²²Na in the d5/2–s1/2–d3/2 shell model with a Gaussian force, spin 0

²²Na is modelled as three protons and three neutrons outside an inert ¹⁶O core, in the finite basis of the orbits 0d5/2, 1s1/2 and 0d3/2 at ε = 0, 0.9 and 5.1 MeV. They interact only through the force v exp(−r₁₂²/b²), for oscillator orbitals of length b, with v = −36, −24, −6 and 15 MeV in triplet-even, singlet-even, triplet-odd and singlet-odd states. Bound E, the lowest of the 287 levels with spin I = 0.

Bounds are rounded outwards (lower ones down, upper ones up). Gaps come from the printed numbers, and each set of other percentages is rounded to sum to 100%, counting any unlisted rest.

Diagonal elements of the interaction V, in MeV:
d5/2–d5/2, J = 0…5: −2.16, −1.15, −0.92, −1.24, −0.55, −2.82
d5/2–s1/2, J = 2, 3: −0.69, −2.78 (T = 0) and −1.22, −0.28 (T = 1)
d5/2–d3/2, J = 1…4: −3.71, −2.22, −0.99, −2.82 (T = 0) and −0.43, −0.63, −0.21, −1.55 (T = 1)
s1/2–s1/2, J = 0, 1: −1.95, −2.93
s1/2–d3/2, J = 1, 2: −2.78, −1.39 (T = 0) and −0.28, −0.91 (T = 1)
d3/2–d3/2, J = 0…3: −1.58, −1.26, −0.58, −2.28
Between J = 0 pairs in d5/2, s1/2, d3/2, V ≈ [−2.16, −0.64, −1.41; −0.64, −1.95, −0.52; −1.41, −0.52, −1.58].

Average over all determinants of protons (d5/2)³, neutrons (d5/2)³. Pair counts times means of the unrounded V, isospin 0 then 1, are 5.25·(−2.0571) + 9.75·(−0.7784) for d5/2–d5/2. With Σε = 0, this centroid, taken without regard to spin, is −18.39.

H is the sum over 15 pairs of V + (ε₁ + ε₂)/5, whose lowest eigenvalues, with their (J, T), are at least −4.868 (1, 0), −3.568 (3, 0), −3.177 (0, 1) and −2.973 (2, 0). So E ≥ 15·(−4.868) ≥ −73.02. By Yang's bound one pair state holds at most 6·20/(2·24) = 5/2 pairs, so filling the multiplets gives E ≥ (15/2)·(−4.868) + (15/2)·(−3.568) ≥ −63.27.

Minimizing ⟨H⟩ over two-body density matrices that obey necessary conditions gives a lower bound. Coupled to good angular momentum, the matrix has 63 entries, with ⟨I²⟩ = 0. D, Q and G require ⟨O†O⟩ ≥ 0 for O = aa, a†a† and a†a, and T1 and T2 require ⟨O†O + OO†⟩ ≥ 0 for a†a†a† and a†a†a, in blocks labelled by the rank and isospin of O. Where a row's optimum clearly violates a block not yet imposed, one is named.
conditions | blocks, largest size | E ≥ | gap | violated eigenvalue | time
D | 10, 5 | −64.40 | 463% | G(0, 1): −1.6 | 30 ms
DQ | 20, 5 | −64.40 | 463% | G(0, 1): −1.6 | 50 ms
DG | 22, 8 | −32.73 | 76% | T2(5/2, 1/2): −0.14 | 90 ms
DQG | 32, 8 | −32.73 | 76% | T2(5/2, 1/2): −0.14 | 0.1 s
+T1 | 45, 22 | −32.73 | 76% | T2(5/2, 1/2): −0.14 | 0.3 s
+T2 | 60, 66 | −30.71 | 51% | – | 0.9 s
From above, diagonalization (6,116 states, 0.9 s) gives −26.56. So −30.71 ≤ E ≤ −26.56 MeV, with the lower bound from the +T2 row, whose own certificate isn't printed. Gaps to that upper bound are shares of 8.17 MeV, the trial state's gain below the centroid.

In the trial state, the DQG certificate's squares make up its gap of 6.17 MeV (G 89%, D 11%). Of its 12 G blocks, these matter most. Listed, from unrounded values, are the lowest eigenvalue at the DQ optimum, the MeV lost if the block is dropped, its squares' value in the trial state, and the main transitions in its leading square (where that is well determined).
block | eigenvalue | loss | value | transitions
(0, 1) | −1.62 | 6.4 | 1.68 | 47% d5/2→d5/2, 39% d3/2→d3/2, 14% s1/2→s1/2
(1, 1) | −0.27 | 2.2 | 1.63 | 48% d3/2→d5/2, 21% d5/2→d5/2, 15% s1/2→s1/2
(1, 0) | −0.31 | 1.2 | 0.07 | –
(2, 0) | −0.89 | 0.73 | 0.39 | 74% d3/2→s1/2, 11% s1/2→d5/2, 7% s1/2→d3/2
(2, 1) | −0.89 | 0.45 | 0.51 | 38% d3/2→s1/2, 23% d3/2→d5/2, 18% s1/2→d5/2
(3, 0) | −0.47 | 0.32 | 0.35 | 55% d3/2→d5/2, 23% d3/2→d3/2, 19% d5/2→d5/2
(3, 1) | −0.10 | 0.24 | 0.85 | 29% d5/2→s1/2, 24% s1/2→d5/2, 24% d5/2→d5/2

The orbits' occupations (uncertified), and the number of pairs in the fullest J = 0 isotriplet:
optimum | d5/2 | s1/2 | d3/2 | pairs
DQ | 3.33 | 1.62 | 1.05 | <0.001
DQG | 3.91 | 1.42 | 0.67 | 1.45
+T1 | 3.91 | 1.42 | 0.67 | 1.45
+T2 | 3.84 | 1.54 | 0.61 | 1.57
diagonalization | 4.40 | 1.23 | 0.37 | 1.73

With ⟨H⟩ ≤ −26.56 added, the last rung proves that the lowest state has, on average, 1.78 to 5.77 nucleons in d5/2, 0.00 to 3.50 in s1/2 and 0.00 to 2.04 in d3/2. So d5/2 holds at least 0.23 fewer than the 6 of simple filling.